Classical spins with pseudo-dipolar terms on the trillium lattice, with J₁, P₁, J₂ and P₂

The infinite trillium lattice has sites (2,1,−1), (0,0,0), (−1,2,1), (1,−1,2), repeated with periods (4,0,0), (0,4,0) and (0,0,4), with metric R² = x² + y² + z². Each site has a classical unit vector S in three dimensions, and each pair of class 1 has the energy J₁ S·S′ + P₁(n·S)(n·S′) and each pair of class 2 has the energy J₂ S·S′ + P₂(n·S)(n·S′). For the separation (x, y, z) from S to S′, n is the shortest integer vector along it.

class | R² | example | pairs per site
1 | 6 | (2,1,−1) to (0,0,0) | 3
2 | 14 | (0,0,0) to (3,2,1) | 6

Bound the ground-state energy per site, E₀, for (J₁, P₁, J₂, P₂) = (6, −1, −1, −1), (−4, 2, −2, −1), (1, −1, 1, 1) and (−1, −1, 2, −1).

Decimal bounds are rounded outwards (lower ones down, upper ones up). Gaps come from the printed bounds.

The Luttinger–Tisza method relaxes |S| = 1 on every site to ⟨|S|²⟩ = 1 on average. The energy is then a quadratic form in Fourier modes, so E₀ ≥ min λ(k), where λ is the lowest eigenvalue of Λ = ½ Σ M e^(ik·r), summed over the separations r from one sublattice to another, with M the matrix of a bond S·MS′. Here k·r = ux + vy + wz, and the sublattices are those of (0,0,0), (1,−1,2), (2,1,−1) and (−1,2,1). The entries of Λ are too long to list.

Symmetric points of the zone, with some exact eigenvalues, are:
k₁ = (0°, 0°, 0°): 4P₁ − J₁ − 2J₂ − 24P₂, P₁ − J₁ − 2J₂ − 6P₂ (×2), −J₁ − 5P₁ − 2J₂ − 2P₂ (×3), and six more
k₂ = (45°, 0°, 0°)
k₃ = (45°, 45°, 0°): 2J₂ + 4P₂ − J₁ − 2P₁ (×2), and ten more
k₄ = (45°, 45°, 45°): 4P₁ + 8P₂ (×4), and eight more

For (6, −1, −1, −1), the largest singular value of M is 6 in class 1 and 15 in class 2, so term by term E₀ ≥ −3·6 − 6·15 = −108.
In floating point, λ = −23.3746, −18.6590, −25.8997, −12 at the symmetric points. The least found is −25.8997, at k₃. A grid of N steps along each reciprocal period misses at most B(2π/N)²/8, where B sums bounds on Λ's second derivatives in those phases. With B = 375/4, the grids N = 8, 64, 8192 (refined only where needed, in interval arithmetic) each have the least λ = −25.8997, and so prove E₀ ≥ −33.2, −26.02, −25.8998, in 9 s.
Noncoplanar spins, optimized in the 8-site cell with periods (4,0,0), (0,4,4), (0,4,−4) (directions not listed), have energies per site, coupling by coupling, of (−5.42706, 1.01521, −1.80902, −19.67888) and E ≤ −25.8997. So −25.8998 ≤ E₀ ≤ −25.8997. Relative to the size of the upper bound, the gaps were 317% (terms) and 0.00039% (Luttinger–Tisza, all from the grid and rounding).

For (−4, 2, −2, −1), the largest singular value of M is 8 in class 1 and 16 in class 2, so term by term E₀ ≥ −3·8 − 6·16 = −120.
Here λ = −42.1993, −22.6160, −25.1234, 0 at the symmetric points. The least found is −42.2011, at k = (0.2°, 0.2°, 0.2°). With B = 207/2, the grids N = 8, 64, 8192 have the least λ = −42.1993, −42.1993, −42.20106, and so prove E₀ ≥ −50.2, −42.33, −42.2011, in 10 s.
Noncoplanar spins with periods (4,0,0), (0,4,0), (0,0,4), pointing along [270,270,1963] at (0,0,0); [270,−270,1963] at (3,2,1); [−270,−270,1963] at (1,3,2); [−270,270,1963] at (2,1,3), have energies (−11.41668, 10.28352, −11.41668, −29.64950) and E ≤ −42.1993. So −42.2011 ≤ E₀ ≤ −42.1993. The gaps were 184% (terms) and 0.0043% (Luttinger–Tisza).

For (1, −1, 1, 1), the largest singular value of M is 5 in class 1 and 15 in class 2, so term by term E₀ ≥ −3·5 − 6·15 = −105.
Here λ = −31, −17.5908, −26.7692, −5.4641 at the symmetric points. The least found is −31, at k₁. With B = 741/8, the grids N = 8, 64, 8192 each have the least λ = −31, and so prove E₀ ≥ −38.2, −31.12, −31.0001, in 2 s.
Noncoplanar spins with periods (4,0,0), (0,4,0), (0,0,4), pointing along [1,1,1] at (0,0,0); [−1,1,−1] at (3,2,1); [−1,−1,1] at (1,3,2); [1,−1,−1] at (2,1,3), have energies (−1, −4, −2, −24) and E = −31. So −31.0001 ≤ E₀ ≤ −31. The gaps were 239% (terms) and 0.00032% (Luttinger–Tisza, all from the grid and rounding).

For (−1, −1, 2, −1), the largest singular value of M is 7 in class 1 and 12 in class 2, so term by term E₀ ≥ −3·7 − 6·12 = −93.
Here λ = −26.2425, −12.3018, −19.5794, −12 at the symmetric points. The least found is −26.2863, at k = (8.3°, 8.3°, 0°). With B = 639/8, the grids N = 8, 64, 8192 have the least λ = −26.2713, −26.2863, −26.2863, and so prove E₀ ≥ −32.5, −26.383, −26.2864, in 60 s. The eigenvector there would need |S|² = (0.75, 0.75, 1.25, 1.25) on the sublattices.
Noncoplanar spins with periods (4,0,0), (0,4,0), (0,0,4), pointing along [394,49,49] at (0,0,0); [394,−49,49] at (3,2,1); [394,49,−49] at (1,3,2); [394,−49,−49] at (2,1,3), have energies (−2.87998, −5.24742, 11.51991, −29.63499) and E ≤ −26.2424. So −26.2864 ≤ E₀ ≤ −26.2424. The gaps were 254% (terms) and 0.17% (Luttinger–Tisza).